Delsarte–Yudin and Cohn–Woo three-point bounds for 28 particles on the sphere S³ with the logarithmic repulsion −ln r

N = 28 classical particles lie on the unit sphere in ℝ⁴, and r is the chord between two. The energy E sums −ln r over all 378 pairs, and E₀ is its minimum.

Bounds are rounded outwards (lower ones down, upper ones up). The percentages that pairs and triples leave or close come from the printed bounds, and shares of the slack are rounded so that they add up.

With t = x·y = 1 − r²/2, a pair has f(t) = −½ ln(2 − 2t). The zonal polynomials of S³ are P₁ = t, P₂ = (4t² − 1)/3, P₃ = 2t³ − t, P₄ = (16t⁴ − 12t² + 1)/5, P₅ = (16t⁵ − 16t³ + 3t)/3, P₆ = (64t⁶ − 80t⁴ + 24t² − 1)/7, … By the addition theorem, each structure factor S_k = 1 + (1/14) Σ_pairs P_k(t) is a sum of squares. For h = Σ c_k P_k,
E = 392 c₀ − 14 h(1) + Σ_pairs (f − h) + 14 Σ_(k≥1) c_k S_k,
so E₀ ≥ 392 c₀ − 14 h(1) if h ≤ f and c₁, c₂, … ≥ 0.

Where should h touch f? The uniform moments are ⟨t^j⟩ = 0, 1/4, 0, 1/8, 0, 5/64, … If S₁ to S_m vanished, a particle's 27 partners would have Σ t^j = 28⟨t^j⟩ − 1 = −1, 6, −1, 5/2, −1, 19/16, … up to j = m. Rule m, the Gauss or Radau quadrature for these sums, puts w partners at each root t of a polynomial. As f's derivatives are nonnegative, its Hermite interpolant there is an h ≤ f. Each has c_k ≥ 0, and proves E₀ ≥ 14 Σ w f. The last column is the rule's own 1 + Σ w P_(m+1)(t), which no real configuration can make negative. All entries are calculated from the unrounded t and w.
m | polynomial | t (w) | f(t) | lower bound | S_(m+1)
1 | 27t + 1 | −1/27 (27) | −0.3648 | −137.9 | −8.0
2 | (t + 1)(26t − 5) | −1 (5.19), 5/26 (21.81) | −0.6931, −0.2398 | −123.61 | −8.1
3 | 23t² + 3t − 5 | −0.536 (12.69), 0.406 (14.31) | −0.5612, −0.08649 | −117.04 | −3.4
4 | (t + 1)(30t² − 4t − 5) | −1 (1.69), −0.347 (13.86), 0.480 (11.45) | −0.6931, −0.4955, −0.01930 | −115.647 | −2.5
5 | 14t³ + 6t² − 5t − 1 | −0.771 (5.01), −0.178 (12.29), 0.521 (9.7) | −0.6325, −0.4284, 0.02116 | −115.206 | 0.57
At m = 6 the rule needs w = −1.4 at t = −1. Rule 5 has S₇ = 4.6, S₈ = 1.2, S₉ = −1.5, S₁₀ = 1.1, S₁₁ = 1.0. Imposing S_k ≥ 0 up to k = 20 gives −115.1690.

For an explicit h of degree 5, round the nodes to −0.8, −0.8, −0.2, −0.2, 0.5, 0.5 (doubled where h is tangent). Calculated unrounded and shown to 5 decimals, f's divided differences are
order 0: −0.64047, −0.64047, −0.43773, −0.43773, 0, 0
order 1: 0.27778, 0.33789, 0.41667, 0.62533, 1
order 2: 0.10018, 0.1313, 0.2981, 0.53524
order 3: 0.05186, 0.12831, 0.33877
order 4: 0.05881, 0.16189
order 5: 0.0793
h = −0.64047 + 0.27778(t + 0.8) + 0.10018(t + 0.8)² + 0.05186(t + 0.8)²(t + 0.2) + 0.05881(t + 0.8)²(t + 0.2)² + 0.0793(t + 0.8)²(t + 0.2)²(t − 0.5)
= −0.347 + 0.49602t + 0.24419t² + 0.19485t³ + 0.17775t⁴ + 0.0793t⁵
= −0.26373 + 0.61822 P₁ + 0.28313 P₂ + 0.13707 P₃ + 0.05555 P₄ + 0.01487 P₅.
Here f − h = (t + 0.8)²(t + 0.2)²(t − 0.5)² f⁽⁶⁾(ξ)/720 ≥ 0, h(1) = 0.84511 and E₀ ≥ −115.22.

Could real particles follow rule 5? Call its shells A, B, C. The polynomials ℓ_a = Σ ℓ_ak P_k that are 1 on shell a and 0 on the others are 0.2052 − 0.447 P₁ + 0.9776 P₂, 0.3659 − 0.6047 P₁ − 1.8085 P₂, 0.4289 + 1.0517 P₁ + 0.8309 P₂. Sums of their products would be uniform averages, so a pair in shell c, at t, would carry 28 Σ ℓ_ak ℓ_bk P_k(t)/n_k − ℓ_a(1)δ_bc − ℓ_b(1)δ_ac triangles with the other sides a and b, where n_k = 1, 4, 9 counts harmonics. The table uses the unrounded t and ℓ, and takes each triangle on one of its sides.
ab on c | Gram determinant | count
AA on A | −1.704 | −0.003
AB on A | −0.434 | 0.158
AC on A | 0.158 | 3.855
BB on A | 0.293 | 6.457
BC on A | 0.245 | 5.677
CC on A | −0.556 | 0.167
BB on B | 0.894 | 4.425
BC on B | 0.699 | 4.236
CC on B | 0.33 | 3.15
CC on C | 0.469 | 4.621
The count is negative for AA on A. The count is positive, although a negative determinant forbids the triangle, for AB on A and CC on A.

For three distinct particles x, y, z let u = x·y, v = x·z, p = y·z − uv and q = (1 − u²)(1 − v²). The zonal polynomials of the azimuths about x become Q₀ = 1, Q₁ = p, Q₂ = (3p² − q)/2, Q₃ = (5p³ − 3pq)/2, Q₄ = (35p⁴ − 30p²q + 3q²)/8, Q₅ = (63p⁵ − 70p³q + 15pq²)/8, … Averaged over triples, M_k[i, j] = 26⟨u^i v^j Q_k⟩ + ⟨u^(i+j) (1 − u²)^k⟩ is positive semidefinite, by the same addition theorem, and the Gram determinant requires q ≥ p². A semidefinite program adds this up to total degree D, and interval arithmetic verifies its bound.
D | moments | nearest shells t (w) with w > 0.06, uncertified | lower bound | seconds
10 | 66 | −0.81 (3.9), −0.41 (4.9), −0.09 (8.9), 0.53 (9.3) | no gain | 0.8
12 | 101 | …, −0.38 (5.3), −0.1 (7.3), 0.02 (1.1), 0.52 (7.7), 0.55 (1.6) | −115.1648 | 1.2
14 | 146 | …, −0.31 (6.5), −0.06 (6.3), 0.27 (0.4), 0.53 (8.9), 0.62 (0.2) | −115.1548 | 3.5
16 | 203 | …, −0.37 (5.1), −0.15 (6.1), 0.07 (2.7), 0.39 (0.6), 0.54 (8.5) | −115.1401 | 22

The best of 1000 numerical descents has, numerically, 4 kinds of site (8 + 8 + 8 + 4), with t from −0.91 to 0.649. Its verified energy gives −115.1401 ≤ E₀ ≤ −115.0736. Random positions average −94.50, so the correlation energy (the amount that the upper bound saves) is 20.57. Pairs alone leave 0.46% of the correlation energy. Triples close 0% of that at D = 10, 4.4% at D = 12, 14.9% at D = 14 and 30.3% at D = 16, leaving 0.32%.

At D = 16 the gain over pairs (uncertified) falls to 12% without M₁, 32% without M₂, 18% without M₃, 69% without M₄ and 42% without M₅. It stays above 95% without any one of q ≥ p² and M₀. These tests don't cover the other constraints. S₁ to S₉ are 0, 0, 0, 0.0037, 0.00046, 1.1, 3.6, 0.75, 0.25 in the relaxed optimum (where 0 means under 10⁻⁴) and 0, 0.00024, 0.00057, 0.0085, 0.022, 1.4, 3.2, 0.69, 0.27 in the trial. On the trial, the certificate's slack comes from penalized triangles (28%), M₄ (21%), M₅ (20%), M₃ (11%), M₂ (8%), M₁ (6%) and smaller terms (6%). No pair's slack can exceed the gap, so interval bounds on it show that a ground state has every r ≥ 0.33.